A moment hierarchy for Fe₈ as a sawtooth ring of 4 triangles

Sites 1, 3, 5, 7 are Fe³⁺ (s = 5/2); sites 2, 4, 6, 8 are Fe²⁺ (s = 2). H = Σ J Sᵢ·Sⱼ over 12 bonds (model values, cm⁻¹):
J = 50 on 1–3, 1–7, 3–5, 5–7
J = 10 on 1–2, 1–8, 2–3, 3–4, 4–5, 5–6, 6–7, 7–8
It has 810,000 states and 8 site symmetries. Enclose its ground-state energy E₀.

Bounds are rounded outwards (lower ones down, upper ones up). Gaps and percentages come from the printed bounds.

Luttinger–Tisza. As a matrix, J + diag(μ) ⪰ 0 for μ = 100 on {1,3,5,7} and 2 on {2,4,6,8}. Then H + ½Σ μSᵢ² is a sum of squares, and E₀ ≥ −½Σ μ s(s+1) = −½(4×100×8.75 + 4×2×6) ≥ −1774.0. With s² instead, unentangled states have ⟨H⟩ ≥ −1266.0.

Or split H into solvable pieces and their symmetry images, and add up the minima. S(A) sums the spins on the sites A:
  40 S(1,5)·S(3,7) ≥ −40×5×(5 + 1) = −1200
  5 S(1,2,3)² ≥ 0; likewise S(1,7,8)², S(3,4,5)² and S(5,6,7)²
Pairs in several pieces get their full J: 40 + 10 = 50 on 1–3 (and pairs equivalent by symmetry). Subtract the squares' s(s+1) terms, 40×8.75 + 20×6 = 470. So E₀ ≥ −1200 − 470 = −1670. Luttinger–Tisza's optimum would make 40 S(1,5)·S(3,7) ≈ −1381, below its minimum.

From above, couple spins of sizes a and b to c (a ⊗ b → c), step by step. In a coupled state Sᵢ acts as gᵢS(A) (projection theorem), with g = 1 at first. Joining A to B adds the energy K times the product S(A)·S(B), where K = Σ J gᵢgⱼ over the bonds between them:
  Align S(1,5) to 5: g = 1/2.
  Align S(2,8) to 4: g = 1/2.
  Align S(3,7) to 5: g = 1/2.
  Align S(4,6) to 4: g = 1/2.
  S(2,8) with S(4,6), 4 ⊗ 4 → 0: product (0 − 20 − 20)/2 = −20, K = 0, energy 0.
  S(1,5) with S(3,7), 5 ⊗ 5 → 0: product (0 − 30 − 30)/2 = −30, K = 4×50×(1/2)×(1/2) = 50, energy −1500.
So E₀ ≤ −1500, with S = 0.

Matrix-product states of spin 0 keeping 10, 30, 100 and 110 multiplets (1 s) certify E₀ ≤ −1490.5, −1510.8, −1514.00 and −1514.01. From below, minimize ⟨H⟩ over moments that obey ⟨O†O⟩ ≥ 0 for O in a growing span of operators, and two commutator conditions that any ground state meets. Quadratics are Sᵢ·Sⱼ, Sᵢ×Sⱼ and the symmetric traceless tensors SᵢᵃSⱼᵇ (also with i = j). Gaps are relative to the best trial energy, −1514.01:
  the identity and the 8 spins, which is Luttinger–Tisza with the best μ (6 moments, <0.1 s): E₀ ≥ −1774.0, gap 17%
  + quadratics on the 12 bonds (45 moments, <0.1 s): E₀ ≥ −1523.5, gap 0.63%
  + quadratics on 26 pairs within distance 2 (71 moments, 0.1 s): E₀ ≥ −1522.0, gap 0.53%
  + quadratics on all 28 pairs (71 moments, 0.1 s): E₀ ≥ −1521.9, gap 0.52%
  + ⟨[H, Sᵢ·Sⱼ×Sₖ]⟩ = 0 (71 moments, <0.1 s): E₀ ≥ −1521.4, gap 0.49%
  + ⟨[O†, [H, O]]⟩ ≥ 0 (71 moments, 0.3 s): E₀ ≥ −1519.9, gap 0.39%
  + Sᵢ(Sⱼ·Sₖ) and Sᵢ·Sⱼ×Sₖ on connected sites (309 moments, 0.5 s): E₀ ≥ −1514.51, gap 0.033%
So −189.314 ≤ E₀/8 ≤ −189.251. Entanglement gains at least −1266 + 1514.01 = 248.01 cm⁻¹, and the enclosure's width, 0.5, is 0.20% of that.

The quadratics gain 252.1 in reaching −1521.9. That bound falls to −1533.9 (5% of the gain lost) without Sᵢ·Sⱼ, falls to −1719.3 (78% of the gain lost) without Sᵢ×Sⱼ and falls to −1522.2 (under 1% of the gain lost) without the tensors.

Uncertified mean ⟨Sᵢ·Sⱼ⟩ in the last relaxation (trial state in brackets):
  distance 1: −0.39 (−0.36) on 8 pairs like 1–2, −7.42 (−7.42) on 4 pairs like 1–3
  distance 2: 0.36 (0.35) on 8 pairs like 1–4, 6.12 (6.13) on 2 pairs like 1–5, 0.02 (−0.002) on 4 pairs like 2–4
  distance 3: −5.80 (−5.97) on 2 pairs like 2–6
The pieces' gap of 10% arises as the trial state's unrounded correlations give 40 S(1,5)·S(3,7) ≈ −1188 against −1200 and 5 S(1,2,3)² ≈ 36 against 0.

With ⟨H⟩ at most the trial energy, quadratics and commutators certify that in any ground state ⟨Sᵢ·Sⱼ⟩, averaged over the 8 pairs like 1–2, is in [−0.61, −0.27], out of [−7, 5]. Likewise S(S+1) ≤ 40.3, so the total spin is at most 5.